Free energy of a spin-1 Heisenberg cluster of seven sites

Quantum spins a, b, c, d, e, f, g of size 1 have H = ΣJ S·S′ = a·d + a·e + b·d + b·e + c·d + c·e − 2 (a·f + c·g + d·e + f·g). With ħ and Boltzmann's constant 1, bound F = −T ln Z at T = 4.

Bounds are rounded outwards (lower ones down, upper ones up), and the gaps between them come from the printed numbers.

There are 3⁷ = 2187 states. With X = S(S + 1) = 2, the means mₙ of Hⁿ over them are m₁ = 0, m₂ = ΣJ²XX′/3 = (6×2² + 4×4×2²)/3 = 88/3 and, with three triangles, ade, bde and cde, m₃ = (2/3)ΣΠ(JX) − ΣJ³XX′/6 = (2/3)(−3×16) − (−104)/6 = −44/3. Exact integer traces give the next ones as 6880/3, −38060/9, 7206328/27, −81421396/81.

Adding angular momenta, d·(a + b + c) ≥ −4, e·(a + b + c) ≥ −4, −2 f·(a + g) ≥ −4, −2 c·g ≥ −2 and −2 d·e ≥ −2, so H ≥ −16. Likewise d·(a + b + c) ≤ 3, e·(a + b + c) ≤ 3, −2 f·(a + g) ≤ 6, −2 c·g ≤ 4 and −2 d·e ≤ 4, so H ≤ 20.

Z/2187 is the mean over the spectrum of φ(x) = exp(−(1/4)x), whose derivatives alternate in sign. A Gauss, Radau or Lobatto rule replaces the spectrum by a few weighted nodes with the same first K moments. It fixes none, one or both of those two ends as nodes, and the others are the roots of an orthogonal polynomial. By Hermite's remainder it overestimates Z if it has a node at −16, and otherwise underestimates it.
K = 2: Radau gives (11/107) φ(−16) + (96/107) φ(11/6) ≈ 5.613 + 0.567, so F ≥ −38.047.
   Radau gives (150/161) φ(−22/15) + (11/161) φ(20) ≈ 1.3443 + 0.0005, so F ≤ −31.946.
K = 3: Lobatto gives 0.064854 φ(−16) + 0.9038 φ(99/218) + 0.03136 φ(20) ≈ 3.5409 + 0.8068 + 0.0002, so F ≥ −36.640.
   Gauss, from the roots of 6x² + 3x − 176, gives 0.476945 φ((−3 − √4233)/12) + 0.523055 φ((−3 + √4233)/12) ≈ 1.96913 + 0.14356, so F ≤ −33.752.
K = 4: Radau, from the roots of 3608x² − 11026x − 82313, gives 0.02311 φ(−16) + 0.6004 φ(−3.487) + 0.3765 φ(6.543) ≈ 1.262 + 1.436 + 0.073, so F ≥ −34.838.
   Radau, from the roots of 6281x² + 19178x − 160721, gives 0.36875 φ(−6.8105) + 0.62265 φ(3.7572) + 0.0085995 φ(20) ≈ 2.024 + 0.243 + 6×10⁻⁵, so F ≤ −34.035.
K = 5: Lobatto, from the roots of x² − 0.79060x − 23.843, gives 0.01676 φ(−16) + 0.50971 φ(−4.5036) + 0.4697 φ(5.294) + 0.003854 φ(20) ≈ 0.915 + 1.571 + 0.125 + 3×10⁻⁵, so F ≥ −34.601.
   Gauss, from the roots of x³ + 1.8603x² − 77.252x − 39.903, gives 0.1575 φ(−9.528) + 0.6202 φ(−0.5120) + 0.2223 φ(8.180) ≈ 1.705 + 0.705 + 0.029, so F ≤ −34.327.
K = 6: Radau, from the roots of x³ − 3.35823x² − 61.3038x + 79.1534, gives 0.00873308 φ(−16) + 0.27711 φ(−7.0055) + 0.562421 φ(1.2381) + 0.151734 φ(9.1256) ≈ 0.477 + 1.597 + 0.413 + 0.015, so F ≥ −34.430.
   Radau, from the roots of x³ + 4.9358x² − 67.861x − 118.60, gives 0.11480 φ(−10.375) + 0.5848 φ(−1.620) + 0.29907 φ(7.059) + 0.0013552 φ(20) ≈ 1.536 + 0.877 + 0.051 + 9×10⁻⁶, so F ≤ −34.368.

Twenty traces took 3 s. Gaps are relative to −T ln 2187 − F, which is 3.64 at the last row's midpoint, and K = 11 is skipped.
K | F ≥ | F ≤ | gap
6 | −34.430 | −34.368 | 1.7%
7 | −34.413 | −34.396 | 0.47%
8 | −34.4029 | −34.3998 | 0.085%
9 | −34.40209 | −34.40151 | 0.016%
10 | −34.401738 | −34.401643 | 0.0026%
12 | −34.4017039 | −34.4017017 | 6.0×10⁻⁵%
For the lower bound at K = 6, the bond-by-bond floor −20 gives −34.463, and the floor −15.54 from a certified diagonalization gives −34.426.

The susceptibility has χT = tr M²e^(−H/T)/Z, with M = ΣSᶻ. The same rules bound that trace, on the spectrum weighted by M², and it is divided by the opposite bound on Z. The mean of M² over all states is ΣX/3 = 14/3, that of M²H is (2/9)ΣJXX′ = −16/9, and higher powers of H give 1112/9, −4168/27, 730456/81, −6605272/243. With K = 12:
T | F ≥ | F ≤ | χT ≥ | χT ≤
16 | −123.968 | −123.967 | 4.749 | 4.750
8 | −63.371 | −63.370 | 4.769 | 4.770
4 | −34.402 | −34.401 | 4.647 | 4.648
2 | −22.048 | −22.045 | 4.271 | 4.278
1 | −17.89 | −17.78 | 3.67 | 4.50